Seven quantum particles joined as a network of 10 bonds: bounds from springs

Seven distinguishable particles of mass 1 move in the two-dimensional continuum at zero total momentum. They are bonded along 13, 23, 24, 25, 34, 36, 45, 46, 47, 56, and H = Σpᵢ²/2mᵢ + Σ_bonds v(r), with ħ = 1. Bound the ground-state energy E for v = −1/√r and v = r⁴.

Bounds are rounded outwards (lower ones down, upper ones up), and the constants in their formulas in the safe direction. Percentages come from the printed numbers.

If the kinetic energy is at least Σap², with each p conjugate to its bond, then E is at least the sum of the lowest levels e(a) of ap² + v. The naive split divides each particle's 1/2m equally among its bonds. Any springs kr²/2 on the bonds give a split that wastes nothing: if their ground state has ⟨r²⟩ = D on a bond, then a = kD²/2 and p = Σₗ⟨rₗ·r⟩pₗ/⟨r²⟩ (optimized Hall–Post). In the tables D, a and e are rounded down in turn, and sums count each bond of a row. For k = 1 the normal modes' z = ω² solve (z − 3)(z⁵ − 17z⁴ + 104z³ − 274z² + 293z − 105) = 0, and are 0.773, 1.15, 3, 3.59, 5.40, 6.08, so Σω = ΣD ≈ 10.37.
bonds | naive a | D | a
13 | 1/2 + 1/8 = 5/8 | 1.30321 | 0.84917
23, 36 | 1/6 + 1/8 = 7/24 | 0.99873 | 0.49873
24, 46 | 1/6 + 1/10 = 4/15 | 0.94031 | 0.44209
25, 56 | 1/6 + 1/6 = 1/3 | 1.02391 | 0.52419
34 | 1/8 + 1/10 = 9/40 | 0.91263 | 0.41644
45 | 1/10 + 1/6 = 4/15 | 0.94003 | 0.44182
47 | 1/10 + 1/2 = 3/5 | 1.28791 | 0.82935

For v = −1/√r, scaling gives e(a) ≥ −0.645655/a^(1/3). The best springs obey k ∝ 1/D^(5/4), solved by iteration (0.09 s) and rounded.
bond | naive e | e at k = 1 | tuned k | D | a | e
13 | −0.7552 | −0.6819 | 0.4 | 1.9962 | 0.7969 | −0.6965
23 (×2) | −0.9736 | −0.8142 | 0.87 | 1.0645 | 0.4929 | −0.8174
24 (×2) | −1.0032 | −0.8476 | 0.97 | 0.9794 | 0.4652 | −0.8333
25 (×2) | −0.9312 | −0.8008 | 0.85 | 1.0884 | 0.5034 | −0.8117
34 | −1.0616 | −0.8647 | 1 | 0.9557 | 0.4566 | −0.8385
45 | −1.0032 | −0.8478 | 0.97 | 0.9812 | 0.4669 | −0.8323
47 | −0.7656 | −0.6873 | 0.41 | 1.9440 | 0.7747 | −0.7031
Summing over bonds gives E ≥ −9.4016 (naive), −8.0069 (k = 1) and −7.9952 (tuned k). Parabolas α + 0.183 kr²/2 that touch v lie above it, so envelope theory gives Σα + Σω ≤ −9.7453 + 9.1061 × √0.183, and E ≤ −5.8498. A Gaussian with variances sD has ⟨H⟩ ≤ 2.2766/s − 9.9352/s^(1/4), so E ≤ −7.6709 at s = 0.89. Write it as exp(−ρ²/4s). Any function of this hyperradius ρ sees at most −0.75887∇² − 17.995/√ρ in 12 dimensions, the operator that reproduces those terms, so E ≤ −7.7329.
Thus −7.9952 ≤ E ≤ −7.7329. Relative to the best upper bound, the three splits fall short by 22%, 3.5% and 3.4%, and the envelope misses by 24%. Tuning the springs closes 4% of the gap left at k = 1.

For v = r⁴, scaling gives e(a) ≥ 2.34482 a^(2/3). The best springs obey k ∝ D, solved by iteration (0.06 s) and rounded.
bond | naive e | e at k = 1 | tuned k | D | a | e
13 | 1.714 | 2.1026 | 1 | 1.31282 | 0.86174 | 2.1233
23 (×2) | 1.031 | 1.4746 | 0.84 | 1.09623 | 0.50472 | 1.4864
24 (×2) | 0.971 | 1.3607 | 0.79 | 1.04516 | 0.43148 | 1.3389
25 (×2) | 1.127 | 1.5244 | 0.85 | 1.12226 | 0.53527 | 1.5458
34 | 0.867 | 1.3076 | 0.77 | 1.01573 | 0.39720 | 1.2670
45 | 0.971 | 1.3602 | 0.79 | 1.04361 | 0.43020 | 1.3362
47 | 1.668 | 2.0698 | 0.99 | 1.30587 | 0.84412 | 2.0943
Summing over bonds gives E ≥ 11.478 (naive), 15.5596 (k = 1) and 15.5630 (tuned k). Parabolas α + 3.03 kr²/2 that touch v lie below it, so envelope theory gives Σα + Σω ≥ −4.190 + 9.613 × √3.03, and E ≥ 12.543. A Gaussian with variances sD has ⟨H⟩ ≤ 2.4033/s + 101.26 s², so E ≤ 15.805 at s = 0.228. Functions of its hyperradius see at most −0.80110∇² + 0.60274 ρ⁴ in 12 dimensions, so E ≤ 15.731.
Thus 15.5630 ≤ E ≤ 15.731. Relative to the best upper bound, the three splits fall short by 27%, 1.1% and 1.1%, and the envelope misses by 20%. Tuning the springs closes 2% of the gap left at k = 1.